A wire network of eight cells at flux 1/10 per square

· 1 2 · ·
3 3 4 5 6
3 7 4 5 6
8 · 5 5 ·

Equal digits mark the unit squares of one cell, and thin wires follow the cells' outlines. With f = 1/10 flux quanta per square, bound the lowest eigenvalue λ of (−i d/ds − a)², where a is the vector potential along a wire and junctions are Kirchhoff. In a superconductor, λ sets the Little–Parks shift of Tc.

Bounds are rounded outwards (lower ones down, upper ones up). Percentages come from the printed bounds.

From the picture's lower left corner, the junctions are at A(2, 4), B(1, 3), C(2, 3), D(3, 3), E(4, 3), F(2, 2), G(0, 1), H(1, 1), I(2, 1), J(4, 1). A ring of length P whose flux is δ from an integer costs at least (2πδ/P)². Share out each wire's kinetic energy among rings:

cells enclosed | wires | P | flux | level | share | share×level ≥
1 | AB AC BC | 4 | 1/10 | π²/400 | 1/3 | 0.0082
2 | AC AD CD | 4 | 1/10 | π²/400 | 1/3 | 0.0082
5 | DE DI EJ IJ | 10 | 2/5 | 4π²/625 | 1/3 | 0.0210
6 | EJ EJ′ | 6 | 1/5 | π²/225 | 1/2 | 0.0219
7 | FH FI HI | 4 | 1/10 | π²/400 | 1/2 | 0.0123
8 | GH GH′ | 4 | 1/10 | π²/400 | 2/3 | 0.0164
1, 2 | AB AD BC CD | 6 | 1/5 | π²/225 | 1/3 | 0.0146
3, 8 | BC BG CF FH GH′ | 10 | 2/5 | 4π²/625 | 1/6 | 0.0105
4, 5 | CD CF DE EJ FI IJ | 10 | 3/5 | 4π²/625 | 1/6 | 0.0105
5, 6 | DE DI EJ′ IJ | 12 | 3/5 | π²/225 | 1/2 | 0.0219
1, 2, 3 | AB AD BG CD CF FH GH | 12 | 1/2 | π²/144 | 1/6 | 0.0114
1, 3, 7 | AB AC BG CF FI GH HI | 10 | 1/2 | π²/100 | 1/6 | 0.0164
2, 4, 7 | AC AD CF DI FH HI | 10 | 2/5 | 4π²/625 | 1/6 | 0.0105
3, 7, 8 | BC BG CF FI GH′ HI | 10 | 1/2 | π²/100 | 1/6 | 0.0164

No wire's shares may exceed 1 in all, and each wire collects share×level from every ring through it. The phase θ is for later.

wire | cells beside it | ℓ | θ = 2πf∫x dy | share used | cost per probability
AB | 1 | 2 | −π/5 | 1 | 0.0082 + 0.0146 + 0.0114 + 0.0164 = 0.0506
AC | 1, 2 | 1 | −2π/5 | 1 | 0.0082 + 0.0082 + 0.0164 + 0.0105 = 0.0433
AD | 2 | 2 | −3π/5 | 1 | 0.0082 + 0.0146 + 0.0114 + 0.0105 = 0.0447
BC | 1, 3 | 1 | 0 | 1 | 0.0082 + 0.0146 + 0.0105 + 0.0164 = 0.0497
BG | 3 | 3 | 0 | 2/3 | 0.0105 + 0.0114 + 0.0164 + 0.0164 = 0.0547
CD | 2, 4 | 1 | 0 | 1 | 0.0082 + 0.0146 + 0.0105 + 0.0114 = 0.0447
CF | 3, 4 | 1 | −2π/5 | 1 | 0.0105 + 0.0105 + 0.0114 + 0.0164 + 0.0105 + 0.0164 = 0.0757
DE | 5 | 1 | 0 | 1 | 0.0210 + 0.0105 + 0.0219 = 0.0534
DI | 4, 5 | 3 | −6π/5 | 1 | 0.0210 + 0.0219 + 0.0105 = 0.0534
EJ | 5, 6 | 2 | −8π/5 | 1 | 0.0210 + 0.0219 + 0.0105 = 0.0534
EJ′ | 6 | 4 | −2π | 1 | 0.0219 + 0.0219 = 0.0438
FH | 3, 7 | 2 | −π/5 | 1 | 0.0123 + 0.0105 + 0.0114 + 0.0105 = 0.0447
FI | 4, 7 | 1 | −2π/5 | 1 | 0.0123 + 0.0105 + 0.0164 + 0.0164 = 0.0556
GH | 3, 8 | 1 | 0 | 1 | 0.0164 + 0.0114 + 0.0164 = 0.0442
GH′ | 8 | 3 | π/5 | 1 | 0.0164 + 0.0105 + 0.0164 = 0.0433
HI | 7 | 1 | 0 | 1 | 0.0123 + 0.0164 + 0.0105 + 0.0164 = 0.0556
IJ | 5 | 4 | 2π/5 | 1 | 0.0210 + 0.0105 + 0.0219 = 0.0534

The cheapest wire bounds the whole, so λ ≥ 0.0433, set by AC and GH′. From above, London's trial state has constant modulus. If its phase winds (0, 0, 0, 0, 1, 0, 0, 0) times around the cells, its loop currents 2πj obey Kirchhoff's equations, with lengths as resistances and winding − flux as the source:

4j₁ − j₂ − j₃ = −1/10
−j₁ + 4j₂ − j₄ = −1/10
−j₁ + 8j₃ − j₄ − 2j₇ − j₈ = −3/10
−j₂ − j₃ + 6j₄ − 3j₅ − j₇ = −1/5
−3j₄ + 10j₅ − 2j₆ = 1 − 2/5
−2j₅ + 6j₆ = −1/5
−2j₃ − j₄ + 4j₇ = −1/10
−j₃ + 4j₈ = −1/10

Thus j ≈ (−0.056005, −0.050206, −0.073813, −0.044820, 0.042736, −0.019088, −0.073111, −0.043453), and Σj×(right side) ≈ 0.08284. Times 4π², over the total length 33, this gives λ ≤ 0.09911. The windings (0, 0, 1, 0, 1, 0, 0, 0) give the next-lowest value, 0.1239.

Solving on each wire gives an exact count. The levels below k² number Σ⌊kℓ/π⌋ plus the negative pivots of the Hermitian matrix with diagonal Σ cot kℓ and off-diagonals −Σexp(iθ)/sin kℓ.

Here every kℓ is below π, so only the pivots count.

k | pivots, A to J | count
0.2914 | 6.37, 5.17, 7.82, 5.77, 3.18, 5.44, 4.22, 3.80, 1.41, 0.0027 | 0
0.2915 | 6.37, 5.17, 7.81, 5.77, 3.18, 5.44, 4.22, 3.80, 1.41, −0.00031 | 1

The count gives 0.084913 ≤ λ ≤ 0.084973. The rings reach 51% of that upper bound, and London's exceeds it by 17%.

The three methods at this and other fields:

flux f | rings' bound, best shares | λ | London's bound | windings
1/16 | 0.0301 | 0.0572 to 0.0573 | 0.0606 | (0, 0, 0, 0, 0, 0, 0, 0)
1/10 | 0.0438 | 0.084913 to 0.084973 | 0.0992 | (0, 0, 0, 0, 1, 0, 0, 0)
1/8 | 0.0524 | 0.0916 to 0.0917 | 0.103 | (0, 0, 1, 0, 1, 0, 0, 0)
3/16 | 0.0564 | 0.115 to 0.116 | 0.133 | (0, 0, 1, 0, 1, 0, 0, 0)
1/4 | 0.0699 | 0.138 to 0.139 | 0.166 | (0, 0, 1, 1, 1, 0, 0, 0)
3/8 | 0.0562 | 0.124 to 0.125 | 0.267 | (1, 0, 1, 1, 1, 1, 0, 0)
1/2 | 0.0290 | 0.0689 to 0.0690 | 0.270 | (0, 1, 2, 1, 2, 1, 0, 0)